A polyomino of 13 squares in the magnetic field B = 1.5

■ ■ · · ·
■ ■ · · ·
■ ■ ■ ■ ·
■ ■ ■ ■ ■

These unit squares have the origin at the picture's lower left corner. Bound the lowest eigenvalue λ₁ of the continuum (−i∇ − A)², with curl A = B and hard walls.

Bounds, including that on |A|, are rounded outwards (lower ones down, upper ones up). Percentages come from the printed bounds.

The flux is 1.5×13/2π = 3.10 quanta. Take A = B(−0.1x − 0.5y + 0.8, 0.5x + 0.1y − 1.2).

hull corner | A/B | squared
(0, 0) | (0.8, −1.2) | 2.08
(5, 0) | (0.3, 1.3) | 1.78
(5, 1) | (−0.2, 1.4) | 2
(2, 4) | (−1.4, 0.2) | 2
(0, 4) | (−1.2, −0.8) | 2.08

So |A| ≤ 1.45B, and by the triangle inequality no √λₙ moves faster than 1.45 per unit of B. If the bound so carried for level n exceeds Ritz value n − 1, Lehmann–Goerisch restores tight lower bounds below n. Each step thus spends at least one level. At B = 0, where Lehmann–Goerisch starts the chain from Liu's bound on a higher level, 2.4041 ≤ λ₁ ≤ 2.4043. Each row carries one bound to the next field, checks it against the Ritz value below it, and encloses λ₁ there.

at the old B | new B | carried bound | Ritz | λ₁
λ₂₄ ≥ 30.32 | 0.12 | (√30.32 − 0.174)² ≥ 28.43 | λ₂₃ ≤ 28.24 | 2.406 to 2.407
λ₂₃ ≥ 27.99 | 0.14 | (√27.99 − 0.029)² ≥ 27.68 | λ₂₂ ≤ 27.37 | 2.406 to 2.407
λ₂₂ ≥ 27.20 | 0.24 | (√27.20 − 0.145)² ≥ 25.70 | λ₂₁ ≤ 25.39 | 2.411 to 2.412
λ₂₁ ≥ 25.24 | 0.26 | (√25.24 − 0.029)² ≥ 24.94 | λ₂₀ ≤ 24.69 | 2.412 to 2.414
λ₁₈ ≥ 24.06 | 0.34 | (√24.06 − 0.116)² ≥ 22.93 | λ₁₇ ≤ 22.71 | 2.419 to 2.420
λ₁₇ ≥ 22.60 | 0.36 | (√22.60 − 0.029)² ≥ 22.32 | λ₁₆ ≤ 22.07 | 2.421 to 2.422
λ₁₆ ≥ 21.90 | 0.49 | (√21.90 − 0.1885)² ≥ 20.17 | λ₁₅ ≤ 20.00 | 2.435 to 2.436
λ₁₅ ≥ 19.98 | 0.62 | (√19.98 − 0.1885)² ≥ 18.33 | λ₁₄ ≤ 18.25 | 2.454 to 2.455
λ₁₄ ≥ 18.14 | 0.67 | (√18.14 − 0.0725)² ≥ 17.52 | λ₁₃ ≤ 17.43 | 2.462 to 2.464
λ₁₃ ≥ 17.37 | 0.73 | (√17.37 − 0.087)² ≥ 16.65 | λ₁₂ ≤ 16.49 | 2.473 to 2.474
λ₁₂ ≥ 16.44 | 0.87 | (√16.44 − 0.203)² ≥ 14.83 | λ₁₁ ≤ 14.76 | 2.502 to 2.504
λ₁₁ ≥ 14.69 | 0.95 | (√14.69 − 0.116)² ≥ 13.81 | λ₁₀ ≤ 13.73 | 2.521 to 2.522
λ₁₀ ≥ 13.66 | 1.06 | (√13.66 − 0.1595)² ≥ 12.50 | λ₉ ≤ 12.39 | 2.550 to 2.551
λ₉ ≥ 12.36 | 1.11 | (√12.36 − 0.0725)² ≥ 11.85 | λ₈ ≤ 11.76 | 2.564 to 2.565
λ₈ ≥ 11.72 | 1.2 | (√11.72 − 0.1305)² ≥ 10.84 | λ₇ ≤ 10.72 | 2.590 to 2.592
λ₇ ≥ 10.69 | 1.25 | (√10.69 − 0.0725)² ≥ 10.22 | λ₆ ≤ 10.13 | 2.606 to 2.607
λ₆ ≥ 10.04 | 1.45 | (√10.04 − 0.29)² ≥ 8.286 | λ₅ ≤ 8.193 | 2.675 to 2.676
λ₅ ≥ 8.170 | 1.5 | (√8.170 − 0.0725)² ≥ 7.760 | λ₄ ≤ 6.737 | 2.69411 to 2.69434

After 18 steps with 1186 quintic functions (4.7 s), 2.69411 ≤ λ₁ ≤ 2.69434, a width of 0.079% of the magnetic shift, which is about 2.69434 − 2.4041 = 0.29024. Also 3.829 ≤ λ₂ ≤ 3.830 and 4.863 ≤ λ₃ ≤ 4.864. The Landau bound λ₁ ≥ B reaches 56% of λ₁, and the diamagnetic bound, which is the field-free 2.4041, reaches 89%. Uncertified, the field-free state has the position covariance C ≈ [0.450, −0.163; −0.163, 0.428], so its shift B² det C/tr C ≈ 0.425 in the best linear gauge is 1.46 times the true one.